Ground-state phase diagram of the Ising model on the Lieb lattice

The infinite Lieb lattice consists of the integer points (x, y) with no odd coordinate (type A) or one (type B), with metric R² = x² + y². Each site has a spin σ = ±1, and H = Σ J σᵢσⱼ, counting each pair once, with couplings labelled by symmetry class.

class | R² | example | pairs per site
1 | 1 | (0,0) to (1,0), A–B | 4/3
2 | 2 | (1,0) to (0,1), B–B | 4/3
3 | 4 | (0,0) to (2,0), A–A | 2/3
3′ | 4 | (−1,0) to (1,0), B–B, a site at its midpoint | 2/3

Bound the ground-state energy per site, E₀, for all real J₁, J₂, J₃ and J₃′.

With spatial averages C = ⟨σᵢσⱼ⟩, the energy per site is E = (4/3)J₁C₁ + (4/3)J₂C₂ + (2/3)J₃C₃ + (2/3)J₃′C₃′. An inequality that holds in every state of a small cluster can be averaged over all the cluster's symmetry images. That makes it a linear constraint on these moments in any configuration, periodic or not. Below, a, b, c, … are the values on a cluster's sites, in order, and brackets give the classes of their pairs.

On the straight row a (−1,0), b (0,0), c (1,0) [ab, bc in class 1; ac in 3′], ⟨(a−b+c)²⟩ = 3 − 4C₁ + 2C₃′ ≥ 1, as the sum is odd, so L₁ = 1 − 2C₁ + C₃′ ≥ 0.
On the straight row a (0,0), b (1,0), c (2,0) [ab, bc in 1; ac in 3], (a−b+c)² ≥ 1 gives L₂ = 1 − 2C₁ + C₃ ≥ 0.
On (0,0), (1,0), (0,1) [ab, ac in 1; bc in 2], (b+c−a)² ≥ 1 gives L₃ = 1 − 2C₁ + C₂ ≥ 0.
On (−1,0), (1,0), (0,1) [ac, bc in 2; ab in 3′], (a+b−c)² ≥ 1 gives L₄ = 1 − 2C₂ + C₃′ ≥ 0.
On the sites of L₁, (a+b+c)² ≥ 1 gives L₅ = 1 + 2C₁ + C₃′ ≥ 0.
On the sites of L₂, (a+b+c)² ≥ 1 gives L₆ = 1 + 2C₁ + C₃ ≥ 0.
On the sites of L₃, (a+b+c)² ≥ 1 gives L₇ = 1 + 2C₁ + C₂ ≥ 0.
On the centred square a (0,−1), b (−1,0), c (0,0), d (1,0), e (0,1) [ac, bc, cd, ce in 1; ab, ad, be, de in 2; ae, bd in 3′], ⟨(a+b−c+d+e)²⟩ = 5 − 8C₁ + 8C₂ + 4C₃′ ≥ 1, so L₈ = 1 − 2C₁ + 2C₂ + C₃′ ≥ 0.
On the sites of L₈, ⟨(a+b+c+d+e)²⟩ = 5 + 8C₁ + 8C₂ + 4C₃′ ≥ 1, so L₉ = 1 + 2C₁ + 2C₂ + C₃′ ≥ 0.

These, with the obvious 1 − C₃ ≥ 0 and 1 − C₃′ ≥ 0, enclose a polytope with 11 vertices. As E is linear, its least value at a vertex bounds E₀ from below.

vertex | k with Lₖ = 0 | C₁ | C₂ | C₃ | C₃′ | E
I | 1, 2, 3, 4 | 1 | 1 | 1 | 1 | (4J₁ + 4J₂ + 2J₃ + 2J₃′)/3
II | 3, 7, 8, 9 | 0 | −1 | 1 | 1 | (2J₃ + 2J₃′ − 4J₂)/3
III | 4, 5, 6, 7 | −1 | 1 | 1 | 1 | (4J₂ + 2J₃ + 2J₃′ − 4J₁)/3
IV | 1, 3, 8 | 1/2 | 0 | 1 | 0 | (2J₁ + 2J₃)/3
V | 1, 2, 3, 8 | 1/2 | 0 | 0 | 0 | 2J₁/3
VI | 2, 4, 6 | 0 | 1 | −1 | 1 | (4J₂ − 2J₃ + 2J₃′)/3
VII | 1, 4, 5, 8, 9 | 0 | 0 | 1 | −1 | (2J₃ − 2J₃′)/3
VIII | 1, 2, 4, 5, 6, 8, 9 | 0 | 0 | −1 | −1 | (−2J₃ − 2J₃′)/3
IX | 2, 3, 6, 7, 8, 9 | 0 | −1 | −1 | 1 | (2J₃′ − 4J₂ − 2J₃)/3
X | 5, 7, 9 | −1/2 | 0 | 1 | 0 | (2J₃ − 2J₁)/3
XI | 5, 6, 7, 9 | −1/2 | 0 | 0 | 0 | −2J₁/3

Periodic structures realize these:
I: σ = +1 everywhere.
II: σ = +1 only where y ≡ 1 mod 2 (3-site cell).
III: σ = +1 on type A and σ = −1 on type B.
IV: σ = +1 only at (1,0), with periods (2,2), (2,−2) (6-site √2×√2 cell).
V: σ = −1 only where y ≡ 0, 1 mod 4 (6-site cell).
VI: σ = −1 only where x + y ≡ 0 mod 4 (6-site √2×√2 cell).
VII: σ = +1 only where x − y ≡ 1 mod 4 (6-site √2×√2 cell).
VIII: σ = −1 only where x − y ≡ 0, 3 mod 4 (6-site √2×√2 cell).
IX: σ = −1 only at (0,0), (1,0), (1,2), with periods (2,2), (2,−2) (6-site √2×√2 cell).
X: σ = −1 only at (1,0), (0,1), (0,3), with periods (2,2), (2,−2) (6-site √2×√2 cell).
XI: σ = −1 only where 2x + y ≡ 0, 3 mod 4 (6-site cell).

As all 11 are realized, the bound is always exact. A realized vertex is a ground state wherever no adjacent vertex (in brackets) is lower, for example:
IX: J₁ + 2J₂ + J₃ ≥ 0 (I), J₃ ≥ 0 (II), 2J₂ + J₃ ≥ J₁ (III), J₁ + 2J₂ + J₃ ≥ J₃′ (V), J₂ ≥ 0 (VI), J₂ ≥ J₃′ (VIII), 2J₂ + J₃ ≥ J₁ + J₃′ (XI).
X: J₁ + J₃′ ≥ 2J₂ (II), 2J₂ + J₃′ ≥ J₁ (III), J₁ ≥ J₃′ (VII), J₃ ≤ 0 (XI).
XI: 2J₂ + J₃ + J₃′ ≥ J₁ (III), J₁ ≥ J₃ + J₃′ (VIII), J₁ + J₃′ ≥ 2J₂ + J₃ (IX), J₃ ≥ 0 (X).

The last table starts from the box in which each moment has its own range, and admits the Lₖ by cluster size. It counts the region's vertices and those that a structure realizes. The searches whose results were kept took 0.4 s.

inequalities | vertices | realized | relative volume
none | 16 | 2 | 6.62
up to 3 sites | 9 | 7 | 1.24
up to 5 sites | 11 | 11 | 1.00